Charge transfer with three strictly correlated electrons on 8 sites of a Lieb lattice

A finite lattice model has three electrons, at most one per site. The sites are A (1,0), B (1,1), C (1,2), D (0,3), E (1,3), F (2,3), G (3,3), H (1,4):

    A
    B
    C
  D E F G
    H

The softened Coulomb pair energy 120/√(r² + 1) is rounded to w = 85, 69, 54, 49, 40, 38, 36, 32, 29 at squared distances r² = 1, 2, 4, 5, 8, 9, 10, 13, 16. For 0 ≤ x ≤ 0.9 the mean occupations are ρ = A 1 − x, B 0.65, C 0.4, D 0.1 + x, E 0.2, F 0.25, G 0.3, H 0.1. A plan is a mixture of configurations (lists of occupied sites) with these means, and V(x) is the least mean repulsion of any plan.

The pair energies are
   B  C  D  E  F  G  H
A 85 54 36 38 36 32 29
B    85 49 54 49 40 38
C       69 85 69 49 54
D          85 54 38 69
E             85 54 85
F                85 69
G                   49

Lower bounds. For a potential u on the sites, let c be the least of repulsion minus summed u over the 56 configurations. Averaging over a plan gives V(x) ≥ c + Σ u_i ρ_i(x), a line of slope u_D − u_A. Each u below is optimal at the stated x, and a configuration that attains c is in brackets.
1. At x = 0, u = (50, 89, 74, 20, 27, 20, 0, 2) has c = 224 − 213 = 11 (ABC) and Σuρ = 150.05 − 30x, so V ≥ 161.05 − 30x.
2. At x = 0.9, u = (3, 47, 76, 55, 61, 25, 0, 29) has c = 159 − 134 = 25 (ACD) and Σuρ = 90.8 + 52x, so V ≥ 115.8 + 52x.
3. Lines 1 and 2 cross at x ≈ 0.55, where u = (32, 72, 72, 25, 43, 25, 0, 3) has c = 177 − 147 = 30 (ABE) and Σuρ = 125.25 − 7x, so V ≥ 155.25 − 7x.
4. Lines 1 and 3 cross at x ≈ 0.25, where u = (43, 82, 71, 24, 31, 24, 0, 2) has c = 170 − 149 = 21 (ABD) and Σuρ = 139.5 − 19x, so V ≥ 160.5 − 19x.
5. Lines 2 and 3 cross at x ≈ 0.67, where u = (3, 43, 72, 43, 61, 25, 0, 21) has c = 159 − 118 = 41 (ACD) and Σuρ = 84.6 + 40x, so V ≥ 125.6 + 40x.
6. Lines 3 and 4 cross at x ≈ 0.44, where u = (43, 83, 72, 25, 32, 25, 0, 3) has c = 170 − 151 = 19 (ABD) and Σuρ = 141.2 − 18x, so V ≥ 160.2 − 18x.
7. Lines 3 and 5 cross at x ≈ 0.63, where u = (32, 72, 72, 43, 61, 25, 0, 21) has c = 177 − 165 = 12 (ABE) and Σuρ = 132.45 + 11x, so V ≥ 144.45 + 11x.
8. Lines 2 and 5 cross at x ≈ 0.82, where u = (3, 43, 72, 51, 61, 25, 0, 29) has c = 159 − 126 = 33 (ACD) and Σuρ = 86.2 + 48x, so V ≥ 119.2 + 48x.

Upper bounds. At both ends, and wherever the highest line changes, a plan attains it:
x = 0: 0.3 ACG + 0.25 ABF + 0.2 ABE + 0.1 ABD + 0.05 ABC + 0.05 ABH + 0.05 ACH costs 0.3·135 + 0.25·170 + 0.2·177 + 0.1·170 + 0.05·224 + 0.05·152 + 0.05·137 = 161.05.
Lines 1 and 4, x = 0.55/11 = 0.05: 0.25 ABF + 0.25 ACG + 0.2 ABE + 0.15 ABD + 0.1 ACH + 0.05 BCG costs 0.25·170 + 0.25·135 + 0.2·177 + 0.15·170 + 0.1·137 + 0.05·174 = 159.55.
Lines 4 and 6, x = 0.3: 0.25 BDG + 0.2 ABE + 0.15 ABF + 0.15 ACD + 0.1 ACF + 0.1 ACH + 0.05 BCG costs 0.25·127 + 0.2·177 + 0.15·170 + 0.15·159 + 0.1·159 + 0.1·137 + 0.05·174 = 154.8.
Lines 6 and 3, x = 4.95/11 = 0.45: 0.25 BDG + 0.2 ABE + 0.15 ACD + 0.15 BDF + 0.1 ACF + 0.1 ACH + 0.05 BCG costs 0.25·127 + 0.2·177 + 0.15·159 + 0.15·152 + 0.1·159 + 0.1·137 + 0.05·174 = 152.1.
Lines 3 and 7, x = 10.8/18 = 0.6: 0.3 BDG + 0.25 BDF + 0.15 ACD + 0.15 ACE + 0.05 ABE + 0.05 ACH + 0.05 BCH costs 0.3·127 + 0.25·152 + 0.15·159 + 0.15·177 + 0.05·177 + 0.05·137 + 0.05·177 = 151.05.
Lines 7 and 5, x = 18.85/29 = 0.65: 0.3 BDG + 0.25 BDF + 0.15 ACD + 0.15 ACE + 0.05 ACH + 0.05 BCH + 0.05 BDE costs 0.3·127 + 0.25·152 + 0.15·159 + 0.15·177 + 0.05·137 + 0.05·177 + 0.05·188 = 151.6.
Lines 5 and 8, x = 6.4/8 = 0.8: 0.25 BDF + 0.2 BDE + 0.15 ACD + 0.15 BDG + 0.15 CDG + 0.05 ACH + 0.05 BCH costs 0.25·152 + 0.2·188 + 0.15·159 + 0.15·127 + 0.15·156 + 0.05·137 + 0.05·177 = 157.6.
Lines 8 and 2, x = 3.4/4 = 0.85: 0.25 BDF + 0.2 BDE + 0.2 CDG + 0.15 ACD + 0.1 BDG + 0.05 BCH + 0.05 BDH costs 0.25·152 + 0.2·188 + 0.2·156 + 0.15·159 + 0.1·127 + 0.05·177 + 0.05·156 = 160.
x = 0.9: 0.25 BDF + 0.25 CDG + 0.2 BDE + 0.1 ACD + 0.1 BDH + 0.05 BCD + 0.05 BDG costs 0.25·152 + 0.25·156 + 0.2·188 + 0.1·159 + 0.1·156 + 0.05·203 + 0.05·127 = 162.6.
Mixing neighbouring plans attains it in between, so V is exact throughout. Its greatest sag below its end-to-end chord is 11.03, and relative to that the largest gap was 62% with 2 lines, 20% with 3, 16% with 4, 5.0% with 5 or 6 and 1.2% with 7.

At a kink two potentials are optimal, so their difference stops a combination of counts n from fluctuating:
x | slope | in every optimal plan
0.05 | −30 → −19 | 11n(AB) + 7n(C) + 4n(GH) = 22, and also n(ABC) = 2
0.3 | −19 → −18 | n(AG) = 1
0.45 | −18 → −7 | n(E) − n(AB) = −1
0.6 | −7 → 11 | n(DEH) = 1
0.65 | 11 → 40 | n(AB) = 1
0.8 | 40 → 48 | n(DH) = 1
0.85 | 48 → 52 | n(BCD) = 2
For any bias b between 11 and 40, V(x) − bx is least at x = 0.65.